Do the charges −1, −1.05 and 1.1 bind at masses 1, 1/4 and 0.1?

In the 3D continuum (ħ = 1), three particles with masses 1, 1/4 and 0.1 and charges −1, −1.05 and 1.1 have
H = p₁²/2 + 2p₂² + 5p₃² + 1.05/r₁₂ − 1.1/r₁₃ − 1.155/r₂₃.
E is the bottom of the spectrum at zero total momentum.

Final and intermediate bounds are rounded outwards (lower ones down, upper ones up), with their coefficients rounded in the safe direction. Percentages come from the printed numbers.

1. The threshold. The atom 13 has reduced mass 1/11 and energy −0.055 and the atom 23 has reduced mass 1/14 and energy −0.04764375, so binding means E < −0.055. Far away, particle 2 feels −0.105/r, which guarantees some binding but not how much.

2. One exponential. Any state's mean energy bounds E from above. Put r₁₂ = x + y, r₁₃ = x + z, r₂₃ = y + z, with volume r₁₂r₁₃r₂₃ dx dy dz. For the weight exp(−αx − βy − γz), let Π = αβγ. In units of 1/Π³, the overlap (the integral of 1) is 2(α + β + γ)(αβ + αγ + βγ) − 4Π, and the integral of 1/r₁₂ is 2α²β² + (α + β + γ)Π. By parts, ψ = e^(−F) has ⟨p²⟩ = ⟨∇²F⟩/2. Between two exponentials with exponents a, b and a′, b′ at a particle, its p² gives (a + b)(a′ + b′) − (ab′ + a′b)(1 − cos θ), with θ the angle there, and the integral of 1 − cos θ₁ is 4α²(β + γ). Take ψ = exp(−r₁₂/2 − 11r₁₃/2 − r₂₃/2).
ψ² has (α, β, γ) = (12, 2, 12), Π = 288 and overlap 2·26·192 − 4·288 = 8832. 1/r₁₂ gives 2·24² + 7488 = 8640, 1/r₁₃ gives 2·144² + 7488 = 48960 and 1/r₂₃ gives 2·24² + 7488 = 8640.
Then p₁² gives (1/2)·8640 + (11/2)·48960 = 273600, p₂² gives (1/2)·8640 + (1/2)·8640 = 8640 and p₃² gives (11/2)·48960 + (1/2)·8640 = 273600. The kinetic energy is (1/2)·273600 + 2·8640 + 5·273600 = 1522080 and the net attraction is −1.05·8640 + 1.1·48960 + 1.155·8640 = 54763.2.
Multiplying the exponents by λ gives ⟨H⟩ ≤ 172.337λ² − 6.20054λ. At λ ≈ 0.01799, E ≤ −6.20054²/(4·172.337) ≤ −0.055772. That is 1.4% below −0.055.

3. Two exponentials. Take ψ = φ + 0.9χ, with φ = exp(−r₁₂ − 8r₁₃ − r₂₃) and χ = exp(−4r₁₃ − 8r₂₃).
φ² has (α, β, γ) = (18, 4, 18), Π = 1296 and overlap 2·40·468 − 4·1296 = 32256. 1/r₁₂ gives 2·72² + 51840 = 62208, 1/r₁₃ gives 2·324² + 51840 = 261792 and 1/r₂₃ gives 2·72² + 51840 = 62208.
Then p₁² gives 62208 + 8·261792 = 2156544, p₂² gives 62208 + 62208 = 124416 and p₃² gives 8·261792 + 62208 = 2156544. The kinetic energy is (1/2)·2156544 + 2·124416 + 5·2156544 = 12109824 and the net attraction is −1.05·62208 + 1.1·261792 + 1.155·62208 = 294503.04.
φχ has (α, β, γ) = (13, 10, 21), Π = 2730 and overlap 2·44·613 − 4·2730 = 43024. 1/r₁₂ gives 2·130² + 120120 = 153920, 1/r₁₃ gives 2·273² + 120120 = 269178 and 1/r₂₃ gives 2·210² + 120120 = 208320. The three 1 − cos θ give 20956, 13600 and 40572.
Then p₁² gives 36·43024 − 4·20956 = 1465040, p₂² gives 16·43024 − 8·13600 = 579584 and p₃² gives 108·43024 − 68·40572 = 1887696. The kinetic energy is (1/2)·1465040 + 2·579584 + 5·1887696 = 11330168 and the net attraction is −1.05·153920 + 1.1·269178 + 1.155·208320 = 375089.4.
χ² has (α, β, γ) = (8, 16, 24), Π = 3072 and overlap 2·48·704 − 4·3072 = 55296. 1/r₁₂ gives 2·128² + 147456 = 180224, 1/r₁₃ gives 2·192² + 147456 = 221184 and 1/r₂₃ gives 2·384² + 147456 = 442368.
Then p₁² gives 4·221184 = 884736, p₂² gives 8·442368 = 3538944 and p₃² gives 4·221184 + 8·442368 = 4423680. The kinetic energy is (1/2)·884736 + 2·3538944 + 5·4423680 = 29638656 and the net attraction is −1.05·180224 + 1.1·221184 + 1.155·442368 = 565002.24.
Relative to φ², the other two have the weights 1.8·(216/455)³ ≈ 0.1925749 and 0.81·(27/64)³ ≈ 0.06081860. The sums are about 43904.37 for the norm, 16094310 for the kinetic energy and 401098.5 for the attraction.
Multiplying the exponents by λ gives ⟨H⟩ ≤ 366.577λ² − 9.13573λ. At λ ≈ 0.01246, E ≤ −9.13573²/(4·366.577) ≤ −0.056919.

Result: E ≤ −0.056919. The system is bound by at least 0.056919 − 0.055 = 0.001919, or about 3.5% of the atom's binding energy. A large basis gives −0.058883 (uncertified), so the proof finds about 49% of the binding.
Step 3's state has ⟨1/r₁₂⟩ ≤ 0.0292, ⟨1/r₁₃⟩ ≈ 0.0928 and ⟨1/r₂₃⟩ ≈ 0.0367. So it stays below −0.055 while the coefficient of 1/r₁₂ is under 1.05 + 0.001919/0.0292 ≥ 1.115.

Second case. Three particles with masses 1, 1/4 and 0.1 and charges −1, −1.2 and 1.1 have
H = p₁²/2 + 2p₂² + 5p₃² + 1.2/r₁₂ − 1.1/r₁₃ − 1.32/r₂₃.

1. The threshold. The atom 13 has reduced mass 1/11 and energy −0.055 and the atom 23 has reduced mass 1/14 and energy −1089/17500, so binding means E < −1089/17500 ≈ −0.06223. Far away, particle 1 feels 1/(10r), so any binding has to come from short distances.

2. One exponential. Take ψ = exp(−r₁₃/2 − 13r₂₃/2).
ψ² has (α, β, γ) = (1, 13, 14), Π = 182 and overlap 2·28·209 − 4·182 = 10976. 1/r₁₂ gives 2·13² + 5096 = 5434, 1/r₁₃ gives 2·14² + 5096 = 5488 and 1/r₂₃ gives 2·182² + 5096 = 71344.
Then p₁² gives (1/2)·5488 = 2744, p₂² gives (13/2)·71344 = 463736 and p₃² gives (1/2)·5488 + (13/2)·71344 = 466480. The kinetic energy is (1/2)·2744 + 2·463736 + 5·466480 = 3261244 and the net attraction is −1.2·5434 + 1.1·5488 + 1.32·71344 = 93690.08.
Multiplying the exponents by λ gives ⟨H⟩ ≤ 297.13λ² − 8.5359λ. At λ ≈ 0.01436, E ≤ −8.5359²/(4·297.13) ≤ −0.06130. That is 1.5% above −1089/17500.

3. Two exponentials. Take ψ = φ + χ/2, with φ = exp(−r₁₂ − 15r₂₃) and χ = exp(−12r₁₃ − 4r₂₃).
φ² has (α, β, γ) = (2, 32, 30), Π = 1920 and overlap 2·64·1084 − 4·1920 = 131072. 1/r₁₂ gives 2·64² + 122880 = 131072, 1/r₁₃ gives 2·60² + 122880 = 130080 and 1/r₂₃ gives 2·960² + 122880 = 1966080.
Then p₁² gives 131072, p₂² gives 131072 + 15·1966080 = 29622272 and p₃² gives 15·1966080 = 29491200. The kinetic energy is (1/2)·131072 + 2·29622272 + 5·29491200 = 206766080 and the net attraction is −1.2·131072 + 1.1·130080 + 1.32·1966080 = 2581027.2.
φχ has (α, β, γ) = (13, 20, 31), Π = 8060 and overlap 2·64·1283 − 4·8060 = 131984. 1/r₁₂ gives 2·260² + 515840 = 651040, 1/r₁₃ gives 2·403² + 515840 = 840658 and 1/r₂₃ gives 2·620² + 515840 = 1284640. The three 1 − cos θ give 34476, 70400 and 126852.
Then p₁² gives 12·131984 − 12·34476 = 1170096, p₂² gives 64·131984 − 4·70400 = 8165376 and p₃² gives 240·131984 − 180·126852 = 8842800. The kinetic energy is (1/2)·1170096 + 2·8165376 + 5·8842800 = 61129800 and the net attraction is −1.2·651040 + 1.1·840658 + 1.32·1284640 = 1839200.6.
χ² has (α, β, γ) = (24, 8, 32), Π = 6144 and overlap 2·64·1216 − 4·6144 = 131072. 1/r₁₂ gives 2·192² + 393216 = 466944, 1/r₁₃ gives 2·768² + 393216 = 1572864 and 1/r₂₃ gives 2·256² + 393216 = 524288.
Then p₁² gives 12·1572864 = 18874368, p₂² gives 4·524288 = 2097152 and p₃² gives 12·1572864 + 4·524288 = 20971520. The kinetic energy is (1/2)·18874368 + 2·2097152 + 5·20971520 = 118489088 and the net attraction is −1.2·466944 + 1.1·1572864 + 1.32·524288 = 1861877.76.
Relative to φ², the other two have the weights (96/403)³ ≈ 0.01351757 and (1/4)·(5/16)³ ≈ 0.007629395. The sums are about 133856 for the norm, 208496000 for the kinetic energy and 2620090 for the attraction.
Multiplying the exponents by λ gives ⟨H⟩ ≤ 1557.7λ² − 19.573λ. At λ ≈ 0.006283, E ≤ −19.573²/(4·1557.7) ≤ −0.06148.

Result: E ≤ −1089/17500, the threshold itself. The trial states reach only −0.06148, so they fail to prove binding. A large basis reaches −0.06332 (uncertified).